Proving the ground-state spin of the complete graph on 5 sites as the repulsion varies

The five sites have one orbital each, and the 10 bonds are 1–2–3–4–5, 1–3, 1–4, 1–5, 2–4, 2–5 and 3–5. The Hamiltonian is H = −t Σ hᵢⱼ + U Σ nᵢ↑nᵢ↓ + V Σ (nᵢ − 1)(nⱼ − 1), where hᵢⱼ = Σσ (c†ᵢσ cⱼσ + h.c.) hops along a bond. Here t = 1 and V = 1.5 on the bonds, so energies are in units of t.

E(S) is the finite model's lowest energy with six electrons and total spin S. Which spin is lowest at each point of 0.5 ≤ U ≤ 3?

Lower bounds are rounded down (after a tiny safety margin that can shift even round values), intervals where the spin is proved are rounded inwards, and those that contain a crossing outwards. Percentages come from the printed intervals.

The one-electron levels are −4 and 1 (four times), so six free electrons leave an open shell, with four in the four orbitals at 1. Values on a grid prove nothing in between, but each E is a minimum of functions linear in U, and so is concave. It therefore lies above the chord through any two lower bounds, between their points, and below the straight line ⟨H(U)⟩ of any one trial state, whose slope is that state's number of doubly occupied sites. The lower bounds below come from verified Cholesky factorizations (the numbers of multiplets are 50 for S = 0 and five for S = 2; 0.09 s in all), and the lines from the lowest state at each point, rounded upwards.

U | E(0) ≥ | line above E(0) | E(2) ≥ | line above E(2) | other spins ≥
0.5 | −5.1235 | −6.4466 + 2.6464U | −3.5001 | −3.9999 + 1.0001U | −4.3285
1.495 | −2.5131 | −6.4003 + 2.6003U | −2.5051 | −3.9999 + 1.0001U | −2.5091
1.5 | −2.5001 | −5.3084 + 1.8724U | −2.5001 | −3.9999 + 1.0001U | −2.5001
2 | −1.8118 | −4.5189 + 1.3537U | −2.0001 | −3.9999 + 1.0001U | −1.9076
3 | −0.5001 | −4.3181 + 1.2728U | −1.0001 | −3.9999 + 1.0001U | −0.7604

The lines above E(0) from U = 0.5 and 1.495 meet at U ≈ 1.00434, at a height of −3.7887. The nearest rival chord, under the other spins, is at −3.4063 there and clears both ends too, so S = 0 on that whole interval. Between U = 0.5 and 1.495, the chord under the other spins minus the line −6.4466 + 2.6464U above E(0) goes from 0.7949 to −0.018868, which gives S = 0 from 0.5 up to 1.471. The points were chosen one at a time, each near the middle of a long stretch that was still open. Using every interval's chords and the lines from its two ends, they decide this much:

point added | proved | share of the range left open
0.5 and 3 | S = 0 on (0.5, 1.15); S = 2 on (2.44, 3) | 52%
2 | S = 0 on (0.5, 1.26); S = 2 on (1.85, 3) | 24%
1.5 | S = 0 on (0.5, 1.493); S = 2 on (1.502, 3) | 0.36%
1.495 | S = 0 on (0.5, 1.4996); S = 2 on (1.5019, 3) | 0.092%

The singlet and the quintet cross somewhere in 1.4996 ≤ U ≤ 1.5019. At U = 1.5 their lines' slopes are 1.8724 and 1.0001, so raising U favours the quintet.